Certified correlations of a spin-(½, 1, ½) Heisenberg strip with three sites, one triangle and one square per cell

Each cell n ∈ ℤ has spins aₙ, bₙ and cₙ of lengths ½, 1 and ½ (ħ = 1), and

H = Σₙ [aₙ·bₙ + bₙ·cₙ + aₙ·cₙ + bₙ·bₙ₊₁ + cₙ·aₙ₊₁].

Bound the mean of O = cₙ·aₙ₊₁, averaged over n, in every ground state, and then other correlations.

Bounds, including those on probabilities, are rounded outwards (lower ones down, upper ones up). Widths and probabilities come from the printed bounds.

The spectrum of O runs from −0.75 to 0.25. A matrix-product state of bond dimension χ = 48 has energy at most U = −2.8016 per cell. A ground state of H is a trial state for H + tΣₙO, so if that operator's energy is at least L(t), then t⟨O⟩ ≥ L(t) − U.

For t = 2, that operator is the sum of the translates of

K = 0.75 a₂·b₂ + 0.25 a₃·b₃ + 0.25 b₁·c₁ + 0.75 b₂·c₂ + a₂·c₂ + 0.5 b₁·b₂ + 0.5 b₂·b₃ + 1.5 c₁·a₂ + 1.5 c₂·a₃.

The lowest sectors of K begin at −3.676 for total spin 0, −4.182 for 1 and −3.257 for 2. So ⟨O⟩ ≥ (−4.182 + 2.8016)/2 ≥ −0.691.

For t = −1, take

K = a₂·b₂ + b₂·c₂ + a₂·c₂ + 0.5 b₁·b₂ + 0.5 b₂·b₃.

The cluster also holds c₁ and a₃, which this operator leaves free but the sectors count. The lowest sectors of K begin at −2.493 for total spin 1, −2.493 for 2 and −2.493 for 3. So ⟨O⟩ ≤ (−2.493 + 2.8016)/(−1) ≤ −0.308.

Averaged over translations, any state's density matrix on the consecutive sites b₁, c₁, a₂, b₂, c₂, a₃, b₃, c₃, a₄ (written b₁…a₄) has equal marginals on its first and last six spins. Minimizing the energy over all such matrices, at round values of t picked with hindsight from the optimization below, gives:

t | L(t) | ⟨O⟩
−2 | −2.471 | ≤ −0.165
−1 | −2.454 | ≤ −0.347
−0.5 | −2.645 | ≤ −0.313
1 | −3.501 | ≥ −0.700
2 | −4.154 | ≥ −0.677
5 | −6.250 | ≥ −0.690

With t optimized for each side, and shown rounded, the interval closes as follows. Each row rests on separate certificates, which are not printed. Widths are fractions of the operator's spectral range.

best cluster tried of each length, by L(0) | L(0) | best t (lower, upper) | ⟨O⟩ | width | time
a₁…b₂ | −3.343 | 81, −1.0 | −0.75 to −0.051 | 70% | 0.1 s
a₁…c₂ | −3.343 | 81, −1.0 | −0.75 to −0.051 | 70% | 0.1 s
b₁…b₃ | −2.938 | 2.8, −0.9169 | −0.686 to −0.318 | 37% | 0.2 s
a₁…b₃ | −2.926 | 2.45, −0.932 | −0.680 to −0.323 | 36% | 0.4 s
b₁…a₄ | −2.903 | 2.2, −0.83 | −0.676 to −0.355 | 32% | 1 s

Without any U, b₁…a₄ allows −0.75 to 0.25; with U = −1.99999 (χ = 1), −0.75 to 0.218; with U = −2.482 (χ = 2), −0.742 to −0.058; with U = −2.742 (χ = 4), −0.698 to −0.289; with U = −2.774 (χ = 8), −0.687 to −0.323.

The same method bounds other means. The last two columns, from the density matrix that gives L(0) and from the trial state, are uncertified.

operator | spectral range | proved on b₁…a₄ | width | at L(0) | trial state
aₙ·bₙ | 1.5 | −0.834 to −0.317 | 34% | −0.609 | −0.594
aₙ·cₙ | 1 | −0.191 to 0.244 | 44% | 0.113 | 0.113
bₙ·bₙ₊₁ | 3 | −1.431 to −1.020 | 14% | −1.281 | −1.181
cₙ·aₙ₊₁ | 1 | −0.676 to −0.355 | 32% | −0.554 | −0.546
bₙ·aₙ₊₁ | 1.5 | 0.189 to 0.496 | 20% | 0.404 | 0.404
aₙ·aₙ₊₁ | 1 | −0.325 to 0.125 | 45% | −0.106 | −0.093
aₙ·bₙ₊₁ | 1.5 | 0.092 to 0.488 | 26% | 0.352 | 0.307
cₙ·aₙ₊₂ | 1 | −0.140 to 0.232 | 37% | 0.101 | 0.086
aₙ·cₙ₊₁ | 1 | −0.385 to 0.064 | 45% | −0.156 | −0.119

These averages over n have consequences. The spins aₙ and bₙ add up to ½ with mean probability 54.4 to 89.0%. The spins bₙ and bₙ₊₁ are entangled for at least some n, as −1.02 < −1, the limit for separable states. The spins cₙ and aₙ₊₁ are entangled for at least some n, as −0.355 < −0.25, and form a singlet with mean probability 60.5 to 92.6%. The signs of ⟨aₙ·cₙ⟩, ⟨aₙ·aₙ₊₁⟩, ⟨cₙ·aₙ₊₂⟩ and ⟨aₙ·cₙ₊₁⟩ stay open.